Spin-3/2 Ising model on the centred rectangular lattice, with J₁, J₂, J₃, h and D

The infinite centred rectangular lattice consists of the integer points (x, y) with x + y even, with metric R² = x² + 2y². Each site has a doubled spin S = ±1 or ±3, and H = Σ J SᵢSⱼ + Σ D Sᵢ² − Σ h Sᵢ, counting each pair once, with couplings labelled by symmetry class.

class | R² | example | pairs per site
1 | 3 | (0,0) to (1,1) | 2
2 | 4 | (0,0) to (2,0) | 1
3 | 8 | (0,0) to (0,2) | 1

Bound the ground-state energy per site, E₀, for (J₁, J₂, J₃, h, D) = (6, 2, 2, 88, 3), (5, 3, 3, 67, 5), (3, 3, 1, 57, 4), (8, 7, 2, 1, 11), (12, 7, 7, 69, 11), (20, 8, −9, 141, 23) and (3, 2, 1, 40, 3).

With spatial averages M = ⟨S⟩, Q = ⟨S²⟩ and C = ⟨SᵢSⱼ⟩, the energy per site is E = 2J₁C₁ + J₂C₂ + J₃C₃ − hM + DQ. An inequality that holds in every state of a small cluster can be averaged over all the cluster's symmetry images. That makes it a linear constraint on these moments in any configuration, periodic or not. Below, a, b, c, … are the values on a cluster's sites, in order, and brackets give the classes of their pairs. Each step adds a constraint that the last optimum violates, and minimizes E again. The steps were picked from a wider search, with the final certificate known.

For (6, 2, 2, 88, 3), E = −88M + 3Q + 12C₁ + 2C₂ + 2C₃. Term by term, E ≥ −405 at the moments (M, Q, C₁, C₂, C₃) = (3, 1, −9, −9, −9).
On the site a (0,0), ⟨(a−2)²⟩ = 4 − 4M + Q ≥ 1, as the sum is odd, so L₁ = 3 − 4M + Q ≥ 0. It was −8 at the last optimum; now linear programming gives E ≥ −381 at (3, 9, −9, −9, −9).
On (0,0), (1,1) [in class 1], −3a − 3b + ab ≥ −9 in all 4² states, so L₂ = 9 − 6M + C₁ ≥ 0. It was −18; now E ≥ −165 at (3, 9, 9, −9, −9).
On (0,0), (0,2) [in class 3], −3a − 3b + ab ≥ −9 in all 4² states, so L₃ = 9 − 6M + C₃ ≥ 0. It was −18; now E ≥ −145 at (1, 1, −3, −9, −3).
On (0,0), (2,0) [in class 2], −3a − 3b + ab ≥ −9 in all 4² states, so L₄ = 9 − 6M + C₂ ≥ 0. It was −6; now E ≥ −141 at (0, 1, −9, −9, −9).
On the rhombus a (1,−1), b (0,0), c (2,0), d (1,1) [ab, ac, bd, cd in class 1; bc in 2; ad in 3], ⟨(a+b+c+d−7)²⟩ = 49 − 56M + 4Q + 8C₁ + 2C₂ + 2C₃ ≥ 1, so L₅ = 24 − 28M + 2Q + 4C₁ + C₂ + C₃ ≥ 0. It was −28; now E ≥ −108 at (9/4, 6, 9/2, 9/2, 9/2).
On the sites of L₅, ⟨(a+b+c+d−9)²⟩ = 81 − 72M + 4Q + 8C₁ + 2C₂ + 2C₃ ≥ 1, so L₆ = 40 − 36M + 2Q + 4C₁ + C₂ + C₃ ≥ 0. It was −2; now E ≥ −107 at (2, 7, 3, 3, 3).
The certificate is E + 107 = 6L₂ + (1/2)L₃ + (1/2)L₄ + L₅ + (1/2)L₆, in which no term is negative. From above, a search of periodic cells suggests S = −1 at (0,0); otherwise S = +3, with periods (2,2), (2,−2) (4-site cell). Per cell SᵢSⱼ sums to 24 over 8, 12 over 4 and 12 over 4 pairs, which matches the optimum, so E₀ = −107.
Relative to the ordering energy (a uniformly random configuration’s energy minus this one’s), 15 + 107 = 122, the gap went 244%, 225%, 48%, 31%, 28%, 0.82%, 0, and dropping one constraint reopens it to 15% (L₂), 1.6% (L₃), 1.6% (L₄), 13% (L₅) or 0.82% (L₆). For general couplings the multipliers are 2J₁ − 2D on L₂, (2J₃ − D)/2 on L₃, (2J₂ − D)/2 on L₄, (12J₁ + 6J₂ + 6J₃ − h)/8 on L₅ and (h + 4D − 12J₁ − 6J₂ − 6J₃)/8 on L₆. Varying h alone, the proof holds for 84 ≤ h ≤ 96. Below 84 the structure is beaten by S = −3 at (0,0); otherwise S = +3, with periods (2,2), (2,−2) (4-site cell), with moments (3/2, 9, 0, 0, 0).

For (5, 3, 3, 67, 5), E = −67M + 5Q + 10C₁ + 3C₂ + 3C₃. With L₁ to L₆, E ≥ −72 at (−1, 1, −9, −9, −9).
On the sites of L₅, ⟨(a+b+c+d−5)²⟩ = 25 − 40M + 4Q + 8C₁ + 2C₂ + 2C₃ ≥ 1, so L₇ = 12 − 20M + 2Q + 4C₁ + C₂ + C₃ ≥ 0. It was −20; now E ≥ −111/2 at (3/2, 3, 3, 0, 0).
The certificate is E + 111/2 = (1/2)L₃ + (1/2)L₄ + (11/8)L₅ + (9/8)L₇. Take S = −3 at (0,0); otherwise S = +3, with periods (2,2), (2,−2) (4-site cell). Per cell SᵢSⱼ sums to 0 over 8, 0 over 4 and 0 over 4 pairs, and the moments are (3/2, 9, 0, 0, 0), so E₀ = −111/2.
Relative to the ordering energy, 25 + 111/2 = 161/2, the gap went 20%, 0, and dropping one constraint reopens it to 5.6% (L₃), 5.6% (L₄), 3.4% (L₅) or 20% (L₇). The simpler choice of S = +3 where x − y ≡ 0 mod 4; otherwise S = +1 (2-site cell) has moments (2, 5, 4, 3, 3), so the certificate's nonzero term is L₇ = 4, and it lies (9/8)·4 = 9/2 above the lower bound.

For (3, 3, 1, 57, 4), E = −57M + 4Q + 6C₁ + 3C₂ + C₃. With L₁ to L₇, E ≥ −303/5 at (9/5, 21/5, 9/5, 9/5, 9).
On (0,0), (2,0), (1,1) [ac, bc in 1; ab in 2], (a+b+c−6)² ≥ 1 gives L₈ = 35 − 36M + 3Q + 4C₁ + 2C₂ ≥ 0. It was −32/5; now E ≥ −58 at (2, 5, 4, 3, 3).
The certificate is E + 58 = (1/2)L₃ + (1/2)L₄ + (3/8)L₅ + (1/8)L₆ + L₈. Take S = +3 where x − y ≡ 0 mod 4; otherwise S = +1 (2-site cell). Per cell SᵢSⱼ sums to 16 over 4, 6 over 2 and 6 over 2 pairs, which matches the optimum, so E₀ = −58.
Relative to the ordering energy, 20 + 58 = 78, the gap went 3.3%, 0, and dropping one constraint reopens it to 4.7% (L₄), 0.96% (L₅), 0.21% (L₆) or 3.3% (L₈). Dropping just L₃ costs nothing. As C₂ = 3 + L₄ + (3/4)L₅ − (3/4)L₆, any configuration within ε of E₀ has 3 − 6ε ≤ C₂ ≤ 3 + 2ε.

For (8, 7, 2, 1, 11), E = −M + 11Q + 16C₁ + 7C₂ + 2C₃. With L₁ to L₈, E ≥ −212 at (−2, 1, −9, −9, −9).
On the sites of L₂, (a+b+1)² ≥ 1 gives L₉ = 2M + Q + C₁ ≥ 0. It was −12; now E ≥ −684/7 at (−6/7, 9, −51/7, −9, −9).
On the sites of L₈, (a+b+c)² ≥ 1 gives L₁₀ = −1 + 3Q + 4C₁ + 2C₂ ≥ 0. It was −148/7; now E ≥ −311/12 at (−5/12, 9, −49/6, 10/3, −9).
On the sites of L₅, ⟨(a+b+c+d−1)²⟩ = 1 − 8M + 4Q + 8C₁ + 2C₂ + 2C₃ ≥ 1, so L₁₁ = −4M + 2Q + 4C₁ + C₂ + C₃ ≥ 0. It was −56/3; now E ≥ −57/4 at (−11/4, 9, −7/2, −6, −9).
On the sites of L₄, (a+b+1)² ≥ 1 gives L₁₂ = 2M + Q + C₂ ≥ 0. It was −5/2; now E ≥ −29/3 at (−7/3, 9, −13/3, −13/3, −17/3).
On the sites of L₅, ⟨(a+b+c+d+1)²⟩ = 1 + 8M + 4Q + 8C₁ + 2C₂ + 2C₃ ≥ 1, so L₁₃ = 4M + 2Q + 4C₁ + C₂ + C₃ ≥ 0. It was −56/3; now E ≥ 2 at (0, 1, 0, −1, −1).
The certificate is E − 2 = 2L₁₀ + (11/8)L₁₁ + L₁₂ + (5/8)L₁₃. Take S = −1 where x − y ≡ 0 mod 4; otherwise S = +1 (2-site cell). Per cell SᵢSⱼ sums to 0 over 4, −2 over 2 and −2 over 2 pairs, which matches the optimum, so E₀ = 2.
Relative to the ordering energy, 55 − 2 = 53, the gap went 404%, 188%, 53%, 31%, 22%, 0, and dropping one constraint reopens it to 38% (L₁₀), 10% (L₁₁), 15% (L₁₂) or 22% (L₁₃). For general couplings the multipliers are (J₁ − 2J₃)/2 on L₁₀, (2J₂ + 6J₃ + h − 2J₁)/8 on L₁₁, J₂ + J₃ − J₁ on L₁₂, (2J₁ − 2J₂ + 2J₃ − h)/8 on L₁₃ and (2D − J₁ − 2J₂)/2 on (−1 + Q). Varying h alone, the proof holds for −10 ≤ h ≤ 6.

For (12, 7, 7, 69, 11), E = −69M + 11Q + 24C₁ + 7C₂ + 7C₃. With L₁ to L₁₃, E ≥ −207/4 at (3/4, 9, −3/2, −9/2, −9/2).
On the sites of L₅, ⟨(a+b+c+d−3)²⟩ = 9 − 24M + 4Q + 8C₁ + 2C₂ + 2C₃ ≥ 1, so L₁₄ = 4 − 12M + 2Q + 4C₁ + C₂ + C₃ ≥ 0. It was −2; now E ≥ −87/2 at (1/2, 9, −1, −6, −6).
On the rhombus a (1,−1), b (0,0), c (2,0), d (1,1), add these lines, whose means follow the arrows:
  −3(a + b + c + d) → −12M
  ab + ac + bd + cd → 4C₁
  bc → C₂
  ad → C₃
Over 4⁴ states the least sum is −18, so L₁₅ = 18 − 12M + 4C₁ + C₂ + C₃ ≥ 0. It was −4; now E ≥ −83/2 at (1/2, 7, 0, −6, −6).
The certificate is E + 83/2 = L₃ + L₄ + (15/8)L₁₁ + (29/8)L₁₄ + (1/2)L₁₅. Take S = −3 at (0,0); S = −1 at (1,3); otherwise S = +3, with periods (2,2), (2,−2) (4-site cell). Per cell SᵢSⱼ sums to 0 over 8, −24 over 4 and −24 over 4 pairs, which matches the optimum, so E₀ = −83/2.
Relative to the ordering energy, 55 + 83/2 = 193/2, the gap went 11%, 2.1%, 0, and dropping one constraint reopens it to 3.1% (L₃), 2.1% (L₄), 3.9% (L₁₁), 7.5% (L₁₄) or 2.1% (L₁₅). The simpler choice of S = +3 where x − y ≡ 0 mod 4; otherwise S = −1 (2-site cell) has moments (1, 5, 1, −3, −3), so the certificate's nonzero terms are L₁₁ = 4 and L₁₅ = 4, and it lies (15/8)·4 + (1/2)·4 = 19/2 above the lower bound.

For (20, 8, −9, 141, 23), E = −141M + 23Q + 40C₁ + 8C₂ − 9C₃. With L₁ to L₁₅, E ≥ −247 at (1, 1, −3, 9, 9).
On the sites of L₂, (a+b−3)² ≥ 1 gives L₁₆ = 4 − 6M + Q + C₁ ≥ 0. It was −4; now E ≥ −441/2 at (1/2, 5, −6, 7, 9).
On the sites of L₂, (a+b−1)² ≥ 1 gives L₁₇ = −2M + Q + C₁ ≥ 0. It was −2; now E ≥ −219 at (1, 5, −3, 1, 9).
On the sites of L₈, −6a − 6b − 12c + 3c² + 2ab + 4ac + 4bc ≥ −27 in all 4³ states, so L₁₈ = 27 − 24M + 3Q + 8C₁ + 2C₂ ≥ 0. It was −4; now E ≥ −209 at (1, 3, −1, −2, 9).
On the sites of L₄, (a+b−3)² ≥ 1 gives L₁₉ = 4 − 6M + Q + C₂ ≥ 0. It was −1; now E ≥ −1457/7 at (1, 23/7, −9/7, −9/7, 9).
On the sites of L₃, (a−b+1)² ≥ 1 gives L₂₀ = Q − C₃ ≥ 0. It was −40/7; now E ≥ −496/3 at (2/3, 19/3, −5, 5, 19/3).
On the parallelogram a (0,0), b (2,0), c (−1,1), d (1,1), add:
  −6(b + c) − 15(a + d) → −42M
  4(a² + d²) + b² + c² → 10Q
  7ad + 4(ac + bd) → 15C₁
  2(ab + cd) → 4C₂
Over 4⁴ states the least sum is −17, so L₂₁ = 17 − 42M + 10Q + 15C₁ + 4C₂ ≥ 0. It was −8/3; now E ≥ −329/2 at (1/2, 7, −6, 6, 7).
The certificate is E + 329/2 = (121/16)L₂ + (3/4)L₁₇ + (27/8)L₁₈ + 9L₂₀ + (5/16)L₂₁. Take S = −3 where x ≡ 0 mod 4; S = −1 for 2; otherwise S = +3 (4-site cell). Per cell SᵢSⱼ sums to −48 over 8, 24 over 4 and 28 over 4 pairs, which matches the optimum, so E₀ = −329/2.
Relative to the ordering energy, 115 + 329/2 = 559/2, the gap went 30%, 20%, 19%, 16%, 16%, 0.30%, 0, and dropping one constraint reopens it to 9.1% (L₂), 0.13% (L₁₇), 1.6% (L₁₈), 8.1% (L₂₀) or 0.30% (L₂₁). For general couplings the multipliers are (4J₃ + 5h + 4D − 28J₁ − 10J₂)/16 on L₂, (12J₁ − 12J₂ − h)/4 on L₁₇, (12J₁ − 2J₂ − 4J₃ − h − 4D)/8 on L₁₈, −J₃ on L₂₀ and (6J₂ + 4J₃ + h + 4D − 12J₁)/16 on L₂₁. Varying h alone, the proof holds for 136 ≤ h ≤ 144. Below 136 the structure is beaten by S = −3 where x ≡ 0 mod 2; otherwise S = +3 (2-site cell), with moments (0, 9, −9, 9, 9).

For (3, 2, 1, 40, 3), E = −40M + 3Q + 6C₁ + 2C₂ + C₃. With L₁ to L₂₁, E ≥ −107/3 at (3/2, 19/3, 0, 0, 16/3).
On the sites of L₅, ⟨(a+2b+2c+d−11)²⟩ = 121 − 132M + 10Q + 16C₁ + 8C₂ + 2C₃ ≥ 1, so L₂₂ = 60 − 66M + 5Q + 8C₁ + 4C₂ + C₃ ≥ 0. It was −2; now E ≥ −35 at (3/2, 11/2, 0, 3/2, 11/2).
On a cluster of 4 sites, optimized weights (not listed), checked on all 4⁴ states, give L₂₃ = 30 − 38M + 3Q + 6C₁ + 2C₂ + C₃ ≥ 0. It was −2; now E ≥ −168/5 at (9/5, 29/5, 9/5, 13/5, 5).
The certificate is E + 168/5 = (1/5)L₂ + (1/5)L₅ + (1/10)L₂₂ + (7/10)L₂₃. Take S = −1 where x ≡ 0 mod 3; otherwise S = +3 (3-site cell). Per cell SᵢSⱼ sums to 6 over 6, 3 over 3 and 19 over 3 pairs, and the moments are (5/3, 19/3, 1, 1, 19/3), so −168/5 ≤ E₀ ≤ −100/3. The gap, (1/5)·(4/3) = 4/15, comes from L₅ = 4/3. The search did not close it.
Relative to the ordering energy, 15 + 100/3 = 145/3, the gap went 4.8%, 3.4%, 0.55%, and dropping one constraint widens it to 1.4% (L₂), 0.92% (L₅), 0.69% (L₂₂) or 3.4% (L₂₃). The simpler choice of S = +3 where x ≡ 0 mod 2; otherwise S = +1 (2-site cell) has moments (2, 5, 3, 5, 5), so the certificate's nonzero terms are L₂₂ = 2 and L₂₃ = 2, and it lies (1/10)·2 + (7/10)·2 = 8/5 above the lower bound.

The searches whose results were kept took 0.6 s.